Choosing moments to bound the energy of an acyclic C₁₃H₁₅ radical in the Hubbard model

The molecule is C₁₃H₁₅, with the SMILES [CH2]C(=C)C(C=C)=CC=CC(=C)C=C. Its 13 carbons, numbered in that order, have one π orbital each, and the 12 bonds are 1–2–3, 4–5–6, 7–8–9–10–11, 12–13, 2–4, 4–7 and 10–12. The Hamiltonian is H = −t Σ hᵢⱼ + U Σ nᵢ↑nᵢ↓, where hᵢⱼ = Σσ (c†ᵢσ cⱼσ + h.c.) hops along a bond. Here t = 1 and U = 4, so energies are in units of t.

E₀ is the lowest energy of this finite lattice model with 13 π electrons. Which of 11 families of constraints raise a lower bound on it most cheaply?

Bounds are rounded outwards (lower ones down, upper ones up), and in the table of candidates, shares between 1.5% and 2% are rounded down. Unless stated otherwise, gaps and percentages come from the printed numbers.

The Hückel levels are ±2.143, ±1.926, ±1.330, ±1.144, ±0.721, ±0.312 and 0, so 13 free electrons leave an open shell, with one in the orbital at 0, at a total of −15.15. With the interaction, the best determinant found gives E₀ ≤ −5.5706, and a matrix-product state of bond dimension 200 gives E₀ ≤ −6.8747. Their difference, 1.3041, serves as the correlation energy.

A ground state chosen with total Sᶻ = ½ makes the matrix ⟨A†B⟩ positive semidefinite for A, B in any list of operators, and has ⟨A†(Σnᵢ − 13)⟩ = ⟨A†(Sᶻ − ½)⟩ = 0, so the least ⟨H⟩ under these conditions is a lower bound. The first list has 1, cᵢσ, nᵢ, nᵢ↑nᵢ↓, cᵢ↑cᵢ↓, the spins Sᵢ and their adjoints. Averaging over particle–hole conjugation and the symmetry (1↔3) leaves 559 unknown moments, and the bound is −15.1540, which up to rounding is no better than dropping the interaction. No state has the optimal moments found. They make atom 12 empty, single and double with probabilities p₀ = 0.000, p₁ = 1.000 and p₂ = 0.000, for which Cauchy–Schwarz limits √(⟨h₁₀,₁₂⟩² + ⟨h₁₂,₁₃⟩²) to √(8p₁)(√p₀ + √p₂) = 0.00, yet they have √(0.804² + 1.825²) = 1.99.

At atom 2 the equations of motion are
  [c₂↑, H] = −c₁↑ − c₃↑ − c₄↑ + 4n₂↓c₂↑,
  [n₂↓c₂↑, H] = 4n₂↓c₂↑ − (n₂↓c₁↑ − S⁻₂c₁↓ + c†₁↓c₂↑c₂↓) − (n₂↓c₃↑ − S⁻₂c₃↓ + c†₃↓c₂↑c₂↓) − (n₂↓c₄↑ − S⁻₂c₄↓ + c†₄↓c₂↑c₂↓).
They suggest some of these 11 candidates, each taken together with adjoints, spin-rotated images and i ↔ j:
- Hubbard operators: nᵢ↓cᵢ↑ on the 13 atoms
- spin-flip hops: c†ᵢ↑cⱼ↓ on the 12 bonds
- triplet pairs: cᵢ↑cⱼ↑ on the 12 bonds
- spin-dressed electrons: Sᶻᵢcⱼ↑ + S⁻ᵢcⱼ↓ on the 12 bonds
- charge-dressed electrons: nᵢcⱼ↑ on the 12 bonds
- pair-dressed holes: c†ⱼ↓cᵢ↑cᵢ↓ on the 12 bonds
- assisted hops: Σσ (nᵢ,−σ − ½)c†ᵢσ cⱼσ on the 12 bonds
- spin-dressed Hubbard operators: Sᶻᵢ(nⱼ↓ − ½)cⱼ↑ + S⁻ᵢ(nⱼ↑ − ½)cⱼ↓ on the 12 bonds
- distant pair dressings: c†ₖ↓cᵢ↑cᵢ↓ on the 14 pairs i, k two bonds apart
- distant pairs: cᵢσ cₖσ′ on the 14 pairs i, k two bonds apart
- two-site density matrices: ρ ⪰ 0 on the 12 bonds

Each round tries every candidate left. The table gives the share of the remaining gap that it closes, and in brackets the moments that it adds. Of those that close at least 2% and a third of the round's largest share, the best per added moment is kept. A row ends when its family is kept, and too large means over 3500 moments. Nothing tried in round 6 reaches 2%, so we stop there. Figures for sets whose bounds aren't printed use unrounded values.

candidate | round 1 | round 2 | round 3 | round 4 | round 5 | round 6
Hubbard operators | 87% (200) | 77% (167)
spin-flip hops | 6% (455) | 24% (433) | 1% (433) | 17% (408) | 3% (371) | 1.7% (371)
triplet pairs | 0% (245) | 0.1% (223) | 0% (223) | 0% (223) | 0.1% (476) | <0.1% (476)
spin-dressed electrons | 0% (491) | 43% (458) | 58% (680)
charge-dressed electrons | 67% (466) | 42% (433) | 18% (655) | 5% (1011) | 12% (1011) | too large
pair-dressed holes | 57% (443) | 24% (421) | 10% (643) | 6% (1024) | 13% (987) | too large
assisted hops | 55% (676) | 37% (643) | <0.1% (643) | 0.1% (643) | 1% (630) | 1% (605)
spin-dressed Hubbard operators | 0.1% (516) | 13% (483) | 31% (680) | 44% (999) | 33% (999)
distant pair dressings | 2% (539) | 9% (539) | 3% (767) | 1.6% (1262) | 9% (1219) | too large
distant pairs | 3% (372) | 7% (372) | 1% (347) | 20% (347)
two-site density matrices | 46% (33)

round | added | moments | largest block | seconds for the kept set | E₀ ≥ | gap/correlation energy
1 | two-site density matrices | 592 | 24 | 0.7 | −11.3454 | 343%
2 | Hubbard operators | 759 | 24 | 1.2 | −7.9168 | 80%
3 | spin-dressed electrons | 1439 | 46 | 2.8 | −7.3175 | 34%
4 | distant pairs | 1786 | 46 | 4.3 | −7.2299 | 27%
5 | spin-dressed Hubbard operators | 2785 | 68 | 13 | −7.1134 | 18%

The spin-dressed electrons work together with the two-site density matrices: they raise the bound by under 0.001 in round 1, but by 1.924 in round 2. Once the two-site density matrices are in, the gain from pair-dressed holes falls from 4.738 to 1.065. Leaving one family out of the final set multiplies its gap by 1.20 (two-site density matrices), 7.2 (Hubbard operators), 2.9 (spin-dressed electrons), 1.05 (distant pairs) and 1.49 (spin-dressed Hubbard operators).

Here are some uncertified moments of the optima found, beside the symmetry-averaged trial state's. Some spin correlations are left out.

moment | round 1 | round 2 | round 5 | trial state
⟨n₁↑n₁↓⟩ | 0.056 | 0.046 | 0.056 | 0.057
⟨n₂↑n₂↓⟩ | 0.057 | 0.121 | 0.122 | 0.119
⟨n₄↑n₄↓⟩ | 0.051 | 0.104 | 0.119 | 0.117
⟨n₅↑n₅↓⟩ | 0.061 | 0.096 | 0.100 | 0.099
⟨n₆↑n₆↓⟩ | 0.061 | 0.059 | 0.070 | 0.073
⟨h₁₂⟩ | 1.187 | 1.039 | 0.982 | 0.989
⟨h₂₄⟩ | 1.017 | 0.788 | 0.746 | 0.643
⟨h₄₅⟩ | 1.192 | 0.910 | 0.791 | 0.704
⟨h₄₇⟩ | 1.176 | 0.952 | 1.051 | 1.102
⟨h₅₆⟩ | 1.300 | 1.225 | 1.256 | 1.297
⟨S₁·S₂⟩ | – | – | −0.340 | −0.345
⟨S₂·S₄⟩ | – | – | −0.192 | −0.129
⟨S₄·S₅⟩ | – | – | −0.222 | −0.164
⟨S₄·S₇⟩ | – | – | −0.369 | −0.383

The mean occupations per one-electron orbital, each rounded on its own, are:

level | round 1 | round 2 | round 5 | trial state
−2.143 | 1.950 | 1.911 | 1.861 | 1.838
−1.926 | 1.971 | 1.885 | 1.839 | 1.818
−1.330 | 1.981 | 1.792 | 1.770 | 1.745
−1.144 | 1.921 | 1.745 | 1.737 | 1.722
−0.721 | 1.925 | 1.573 | 1.648 | 1.638
−0.312 | 1.667 | 1.279 | 1.409 | 1.475
0.000 | 1.000 | 1.000 | 1.000 | 1.000
0.312 | 0.333 | 0.721 | 0.591 | 0.525
0.721 | 0.075 | 0.427 | 0.352 | 0.362
1.144 | 0.079 | 0.255 | 0.263 | 0.278
1.330 | 0.019 | 0.208 | 0.230 | 0.255
1.926 | 0.029 | 0.115 | 0.161 | 0.182
2.143 | 0.051 | 0.089 | 0.139 | 0.162

With the multipliers checked in interval arithmetic, the families kept give −7.1134 ≤ E₀ ≤ −6.8747. For other values of U, here is the bracket with the first list and Hubbard operators, and the share of it that one more family closes.

U | 1 | 2 | 8 | 16
E₀ ≤ | −12.311 | −10.020 | −3.942 | −2.055
E₀ ≥ | −12.530 | −10.594 | −5.045 | −2.811
spin-flip hops | 0% | 0% | 0% | 0%
triplet pairs | 0% | 0% | 0% | 0%
spin-dressed electrons | 60% | 59% | 58% | 61%
charge-dressed electrons | 22% | 18% | 18% | 16%
pair-dressed holes | 14% | 10% | 5% | 4%
assisted hops | 0% | 0% | 0% | 1%
spin-dressed Hubbard operators | 16% | 19% | 52% | 64%
distant pair dressings | 15% | 7% | 1% | 0.1%
distant pairs | 0% | 0% | 0% | 0%
two-site density matrices | 1% | <0.1% | 0.3% | 2%